An electron in a 60° sector with a harmonic potential: hypervirial bounds

In effective atomic units, H = −½∇² + 0.005r² acts in the 2D continuum region r < 5, 0 < φ < π/3, with ψ = 0 at r = 5 and ψ = 0 on the flat part of the boundary. Use moments of the density to locate E, the second level with the angular factor sin 3φ, and its force on the wall at r = R = 5, meaning −∂E/∂R at fixed potential. Levels are counted within that sector.

Bounds, including intermediate ones, are rounded outwards (lower ones down, upper ones up). Gaps come from the printed numbers.

With r = 5x and e = 50E, u = √r × (radial function) obeys −u″ + Qu = eu, where Q = (35/4)/x² + (25/4)x². Let ∫u² dx = 1 and w = u′(1)². For g(0) = 0, the commutator with g∂ + ∂g gives ⟨Dg⟩ = g(1)w, where Dg = ½g‴ + 2(e − Q)g′ − Q′g. So
  g = x: w = 2e − 25⟨x²⟩
  g = x²: w = 4e⟨x⟩ − (35/2)⟨1/x⟩ − (75/2)⟨x³⟩
  g = x³: w = 6e⟨x²⟩ − 32 − 50⟨x⁴⟩
  g = x⁴: w = 8e⟨x³⟩ − (81/2)⟨x⟩ − (125/2)⟨x⁵⟩
  g = x⁵: w = 10e⟨x⁴⟩ − 40⟨x²⟩ − 75⟨x⁶⟩
  g = x⁶: w = 12e⟨x⁵⟩ − (55/2)⟨x³⟩ − (175/2)⟨x⁷⟩
  g = x⁷: w = 14e⟨x⁶⟩ − 100⟨x⁸⟩
  g = x⁸: w = 16e⟨x⁷⟩ + (91/2)⟨x⁵⟩ − (225/2)⟨x⁹⟩
If Dg > 0 inside and g(1) ≤ 0, the two sides have opposite signs, so no level has that e. Dg is linear in e, so checking two energies excludes all between. The windows below are placed knowing the levels, from local-energy bounds.

g = 3x − 43x² + 262x³ − 857x⁴ + 1583x⁵ − 1641x⁶ + 888x⁷ − 195x⁸ has g(1) = 0 and
  x·Dg = e(6x − 172x² + 1572x³ − 6856x⁴ + 15830x⁵ − 19692x⁶ + 12432x⁷ − 3120x⁸) + 1505/2 − 8384x + (69417/2)x² − 63395x³ + 46740x⁴ − 13100x⁵ + 44690x⁶ − 118725x⁷ + (287175/2)x⁸ − 88800x⁹ + (43875/2)x¹⁰.
At e = 57 that is 1505/2 − 8042x + (49809/2)x² + 26209x³ − 344052x⁴ + 889210x⁵ − 1077754x⁶ + 589899x⁷ − (68505/2)x⁸ − 88800x⁹ + (43875/2)x¹⁰, which stays above 0.8 on 0 < x < 1, coming closest near x = 0.53.
At e = 68 that is 1505/2 − 7976x + (46025/2)x² + 43501x³ − 419468x⁴ + 1063340x⁵ − 1294366x⁶ + 726651x⁷ − (137145/2)x⁸ − 88800x⁹ + (43875/2)x¹⁰, which stays above 0.12 on 0 < x < 1, coming closest near x = 0.47.
This excludes 57 ≤ e ≤ 68.

g = 13x − 179x² + 1027x³ − 2966x⁴ + 3932x⁵ − 6970x⁷ + 9056x⁸ − 4941x⁹ + 1028x¹⁰ has g(1) = 0 and
  x·Dg = e(26x − 716x² + 6162x³ − 23728x⁴ + 39320x⁵ − 97580x⁷ + 144896x⁸ − 88938x⁹ + 20560x¹⁰) + 6265/2 − 32864x + 120123x² − 157605x³ + (13425/2)x⁴ − 51350x⁵ + 597423x⁶ − 848292x⁷ + 208170x⁸ + 697000x⁹ − 1018800x¹⁰ + 617625x¹¹ − 141350x¹².
At e = 73 that is 6265/2 − 30966x + 67855x² + 292221x³ − (3450863/2)x⁴ + 2819010x⁵ + 597423x⁶ − 7971632x⁷ + 10785578x⁸ − 5795474x⁹ + 482080x¹⁰ + 617625x¹¹ − 141350x¹², which stays above 1.3 on 0 < x < 1, coming closest near x = 0.51.
At e = 77 that is 6265/2 − 30862x + 64991x² + 316869x³ − (3640687/2)x⁴ + 2976290x⁵ + 597423x⁶ − 8361952x⁷ + 11365162x⁸ − 6151226x⁹ + 564320x¹⁰ + 617625x¹¹ − 141350x¹², which stays above 1.4 on 0 < x < 1, coming closest near x = 0.29.
This excludes 73 ≤ e ≤ 77.

Local-energy bounds show that the second level is the only one between e = 77 and 135, with the next Δ ≈ 74.0 higher. For each degree of g, linear programs extend chains of excluded windows inwards from those two values until the steps become small, each aimed part of the way to the known level and checked exactly. On what is left, any g with g(1) = 1 puts w between the extremes of Dg.
degree | new windows | e ≥ | e ≤ | gap/Δ | w ≥ | w ≤ | seconds
4 | 0 | 77 | 135 | 0.78 | – | – | 0.04
6 | 0 | 77 | 135 | 0.78 | – | – | 0.06
8 | 0 | 77 | 135 | 0.78 | – | – | 0.09
10 | 4 | 87 | 135 | 0.65 | – | – | 0.2
12 | 15 | 95 | 108 | 0.18 | 180 | 206 | 0.6
14 | 13 | 96.8 | 98.4 | 0.022 | 184.0 | 187.0 | 0.7
16 | 13 | 97.64 | 97.85 | 0.0028 | 185.54 | 185.95 | 0.9
The best of these give 1.9528 ≤ E ≤ 1.9570, and the force w/(2R³) = w/250 lies between 0.7421 and 0.7438.

The eigenfunction has e ≈ 97.7, ⟨x⟩ ≈ 0.5891 and ⟨x²⟩ ≈ 0.3898 (uncertified), so the first relation reads w ≈ 195.4 − 9.7 ≈ 186.